Ground-state bootstrap of a Fermi–Pasta–Ulam–Tsingou chain with fixed ends

On the whole of ℝ³, with ħ = 1, H = ½(p_x² + p_y² + p_z²) + V and
  V = −[x² + (y − x)² + (z − y)² + z²] + 0.5[x³ + (y − x)³ + (z − y)³ − z³] + 0.25[x⁴ + (y − x)⁴ + (z − y)⁴ + z⁴].
Bound the ground energy E₀ on both sides.

Bounds, including derived ones, are rounded outwards (lower ones down, upper ones up). Widths, growth factors and percentages come from the printed numbers.

Expanded, V = 0.5x⁴ − x³y + 1.5x²y² − xy³ + 0.5y⁴ − y³z + 1.5y²z² − yz³ + 0.5z⁴ + 1.5x²y − 1.5xy² + 1.5y²z − 1.5yz² − 2x² + 2xy − 2y² + 2yz − 2z². The ground state is invariant under (x, y, z) → (−z, −y, −x). The partial derivatives of V are
  V_x = 2x³ − 3x²y + 3xy² − y³ + 3xy − 1.5y² − 4x + 2y
  V_y = −x³ + 3x²y − 3xy² + 2y³ − 3y²z + 3yz² − z³ + 1.5x² − 3xy + 3yz − 1.5z² + 2x − 4y + 2z
  V_z = −y³ + 3y²z − 3yz² + 2z³ + 1.5y² − 3yz + 2y − 4z
Stationarity, ⟨[H, O]⟩ = 0, gives
  O = xp_x: ⟨p_x²⟩ = 2⟨x⁴⟩ − 3⟨x³y⟩ + 3⟨x²y²⟩ − ⟨xy³⟩ + 3⟨x²y⟩ − 1.5⟨xy²⟩ − 4⟨x²⟩ + 2⟨xy⟩
  O = yp_y: ⟨p_y²⟩ = −⟨x³y⟩ + 3⟨x²y²⟩ − 3⟨xy³⟩ + 2⟨y⁴⟩ − 3⟨y³z⟩ + 3⟨y²z²⟩ − ⟨yz³⟩ + 1.5⟨x²y⟩ − 3⟨xy²⟩ + 3⟨y²z⟩ − 1.5⟨yz²⟩ + 2⟨xy⟩ − 4⟨y²⟩ + 2⟨yz⟩
  O = p_x: 2⟨x³⟩ − 3⟨x²y⟩ + 3⟨xy²⟩ − ⟨y³⟩ + 3⟨xy⟩ − 1.5⟨y²⟩ − 4⟨x⟩ + 2⟨y⟩ = 0
  O = xp_y − yp_x: −⟨x⁴⟩ + ⟨x³y⟩ − ⟨xy³⟩ − 3⟨xy²z⟩ + 3⟨xyz²⟩ − ⟨xz³⟩ + ⟨y⁴⟩ + 1.5⟨x³⟩ − 3⟨x²y⟩ − 3⟨xy²⟩ + 3⟨xyz⟩ − 1.5⟨xz²⟩ + 1.5⟨y³⟩ + 2⟨x²⟩ + 2⟨xz⟩ − 2⟨y²⟩ = 0
  O = yp_z − zp_y: ⟨x³z⟩ − 3⟨x²yz⟩ + 3⟨xy²z⟩ − ⟨y⁴⟩ + ⟨y³z⟩ − ⟨yz³⟩ + ⟨z⁴⟩ − 1.5⟨x²z⟩ + 3⟨xyz⟩ + 1.5⟨y³⟩ − 3⟨y²z⟩ − 3⟨yz²⟩ + 1.5⟨z³⟩ − 2⟨xz⟩ + 2⟨y²⟩ − 2⟨z²⟩ = 0
So E₀ = ⟨ε⟩, with ε = 1.5x⁴ − 3x³y + 4.5x²y² − 3xy³ + 1.5y⁴ − 3y³z + 4.5y²z² − 3yz³ + 1.5z⁴ + 3.75x²y − 3.75xy² + 3.75y²z − 3.75yz² − 4x² + 4xy − 4y² + 4yz − 4z².

Every state has ⟨O†O⟩ ≥ 0, and the ground state also has ⟨O†[H, O]⟩ ≥ 0, as O cannot lower its energy. For O = ∂_x + W, with a polynomial W, these are ⟨P⟩ ≥ 0 and ⟨N⟩ ≥ 0, where
  P = xV_x + W² − W_x, N = ½V_xx − 2WV_x + 0.5|∇W|², and likewise in the other variables.

From below:
  O = ∂_x − 0.59 + 0.93x − 0.27y − 0.05z + 0.32x² + 0.59xy + 0.04xz − 0.35y² + 0.11yz − 0.11z²: P₁ = 2.1024x⁴ − 2.6224x³y + 0.0256x³z + 3.1241x²y² + 0.1176x²yz − 0.0688x²z² − 1.413xy³ + 0.1018xy²z − 0.121xyz² − 0.0088xz³ + 0.1225y⁴ − 0.077y³z + 0.0891y²z² − 0.0242yz³ + 0.0121z⁴ + 0.5952x³ + 3.9246x²y + 0.0424x²z − 2.4696xy² + 0.124xyz − 0.2086xz² + 0.189y³ − 0.0244y²z + 0.0484yz² + 0.011z³ − 3.5127x² + 0.8016xy − 0.1402xz + 0.4859y² − 0.1028yz + 0.1323z² − 1.7374x − 0.2714y + 0.019z − 0.5819
  O = ∂_y − 0.34x + y − 0.34z + 0.63x² − 0.91xy + 0.91yz − 0.63z²: P₂ = 0.3969x⁴ − 2.1466x³y + 3.8281x²y² + 1.1466x²yz − 0.7938x²z² − 3xy³ − 1.6562xy²z + 1.1466xyz² + 2y⁴ − 3y³z + 3.8281y²z² − 2.1466yz³ + 0.3969z⁴ − 0.4284x³ + 3.3788x²y − 0.4284x²z − 4.82xy² + 0.4284xz² + 4.82y²z − 3.3788yz² + 0.4284z³ + 0.1156x² + 1.32xy + 0.2312xz − 3y² + 1.32yz + 0.1156z² + 0.91x − 0.91z − 1
  O = ∂_z + 0.59 − 0.05x − 0.27y + 0.93z + 0.11x² − 0.11xy − 0.04xz + 0.35y² − 0.59yz − 0.32z²: P₃ = 0.0121x⁴ − 0.0242x³y − 0.0088x³z + 0.0891x²y² − 0.121x²yz − 0.0688x²z² − 0.077xy³ + 0.1018xy²z + 0.1176xyz² + 0.0256xz³ + 0.1225y⁴ − 1.413y³z + 3.1241y²z² − 2.6224yz³ + 2.1024z⁴ − 0.011x³ − 0.0484x²y + 0.2086x²z + 0.0244xy² − 0.124xyz − 0.0424xz² − 0.189y³ + 2.4696y²z − 3.9246yz² − 0.5952z³ + 0.1323x² − 0.1028xy − 0.1402xz + 0.4859y² + 0.8016yz − 3.5127z² − 0.019x + 0.2714y + 1.7374z − 0.5819
  ε − 0.5P₁ − 0.5P₂ − 0.5P₃ = 0.2443x⁴ − 0.6034x³y − 0.0084x³z + 0.97935x²y² − 0.5716x²yz + 0.4657x²z² − 0.755xy³ + 0.7263xy²z − 0.5716xyz² − 0.0084xz³ + 0.3775y⁴ − 0.755y³z + 0.97935y²z² − 0.6034yz³ + 0.2443z⁴ − 0.0779x³ + 0.1225x²y + 0.0887x²z − 0.1174xy² − 0.0887xz² + 0.1174y²z − 0.1225yz² + 0.0779z³ − 2.3676x² + 2.9906xy + 0.0246xz − 2.9859y² + 2.9906yz − 2.3676z² + 0.4232x − 0.4232z + 1.0819
This is −5 plus a sum of squares, whose exact Gram matrix has size 9.
Hence E₀ ≥ −5.

From above:
  O = ∂_x + 1.6x − 0.1y + 0.1z: N₄ = −6.4x⁴ + 10x³y − 0.4x³z − 10.2x²y² + 0.6x²yz + 3.8xy³ − 0.6xy²z − 0.2y⁴ + 0.2y³z − 9.6x²y + 5.4xy² − 0.6xyz − 0.3y³ + 0.3y²z + 15.8x² − 10.2xy + 0.8xz + 1.9y² − 0.4yz + 1.5y − 0.71
  O = ∂_y − 0.1x + 2.9y − 0.1z: N₅ = −0.2x⁴ + 6.4x³y − 0.2x³z − 18x²y² + 0.6x²yz + 17.8xy³ − 1.2xy²z + 0.6xyz² − 0.2xz³ − 11.6y⁴ + 17.8y³z − 18y²z² + 6.4yz³ − 0.2z⁴ + 0.3x³ − 9.3x²y + 0.3x²z + 17.4xy² − 0.3xz² − 17.4y²z + 9.3yz² − 0.3z³ + 1.9x² − 15.4xy + 0.8xz + 26.2y² − 15.4yz + 1.9z² − 1.5x + 1.5z + 2.215
  O = ∂_z + 0.1x − 0.1y + 1.6z: N₆ = 0.2xy³ − 0.6xy²z + 0.6xyz² − 0.4xz³ − 0.2y⁴ + 3.8y³z − 10.2y²z² + 10yz³ − 6.4z⁴ − 0.3xy² + 0.6xyz + 0.3y³ − 5.4y²z + 9.6yz² − 0.4xy + 0.8xz + 1.9y² − 10.2yz + 15.8z² − 1.5y − 0.71
  −ε − 0.253N₄ − 0.136N₅ − 0.253N₆ − 0.025V_x + 0.025V_z = 0.1464x⁴ − 0.4004x³y + 0.1284x³z + 0.5286x²y² − 0.2334x²yz − 0.4328xy³ + 0.4668xy²z − 0.2334xyz² + 0.1284xz³ + 0.1788y⁴ − 0.4328y³z + 0.5286y²z² − 0.4004yz³ + 0.1464z⁴ − 0.0908x³ + 0.0186x²y − 0.0408x²z + 0.0183xy² + 0.0408xz² − 0.0183y²z − 0.0186yz² + 0.0908z³ − 0.2558x² + 0.7012xy − 0.5136xz − 0.4496y² + 0.7012yz − 0.2558z² + 0.304x − 0.304z + 0.05802
This is −0.5 plus a sum of squares, whose exact Gram matrix has size 10.
Hence E₀ ≤ 0.5.

Give weight 1 to x, y and z and weight 2 to each momentum. Both conditions, for all O up to a total weight, and stationarity, for products of two such O, form a semidefinite program in the moments. Its least and greatest ⟨H⟩ bound E₀, and its duals are checked exactly. The width between the bounds is relative to the zero-point energy, E₀ − min V ≈ 3.28.

constraints | free moments | lower | upper | width | seconds
⟨V⟩ with position moments only | 18 | −6.2501 | none | — | 0.03
weight 2, without ⟨O†[H, O]⟩ ≥ 0 | 16 | −4.85 | none | — | 0.04
weight 2 (13 operators) | 24 | −4.85 | −0.12 | 1.4 | 0.07
weight 3 (32 operators) | 68 | −2.29 | −0.76 | 0.47 | 0.4
weight 4 (71 operators) | 135 | −1.986 | −1.42 | 0.17 | 5
weight 5 (140 operators) | 274 | −1.9522 | −1.80 | 0.046 | 65

Trial states give E₀ ≤ −1.59 (Hartree product) and E₀ ≤ −1.9496 (24 oscillator states a variable). The bootstrap's upper bound passes the first at weight 5.

With constraints left out at weight 3, each bound's distance from the opposite end of the best interval, [−1.9522, −1.9496], grows by the factor in brackets:

restriction | lower | upper
momenta appear in no product | −2.81 (×2.5) | −0.23 (×1.4)
no O above weight 2 mixes three variables | −2.29 (×1.0) | −0.76 (×1.0)
⟨O†O⟩ only without momenta | −5.72 (×11) | −0.75 (×1.0)
no O of weight 3 acts on x or z | −4.69 (×8.1) | −0.27 (×1.4)
no O of weight 3 acts on y | −3.83 (×5.5) | −0.50 (×1.2)

The same constraints bound other means. The further columns are uncertified.

mean of | certified at weight 3 | a loose optimum at weight 2, without ⟨O†[H, O]⟩ ≥ 0 | Hartree product state
x | [−1.0, 1.0] | 0.090 | 0.82
x² | [0.7, 2.7] | 2.42 | 0.94
y² | [0.4, 4.4] | 3.02 | 1.01
xy | [−0.1, 2.4] | 1.43 | 0 within 10⁻⁴
xz | [−1.0, 1.8] | 0.72 | −0.68
x⁴ | [1, 13] | 7.64 | 1.59
p_x² | [0.42, 1.27] | 0.49 | 1.01

The variance of y is at least 0.4, so the dipole sum rule makes its polarizability at least 4 × 0.4² ≥ 0.640. A Gaussian with variances 0.19, 0.25 and 0.21, centred at (−2, −1.4, −0.89), gives E₀ ≤ −1.597, above the best upper bound by 11% of the zero-point energy. The harmonic approximation min V + ½Σω, with min V ≈ −5.226 and ω ≈ 1.38, 2.48, 3.30, gives −1.646, which is provably too high.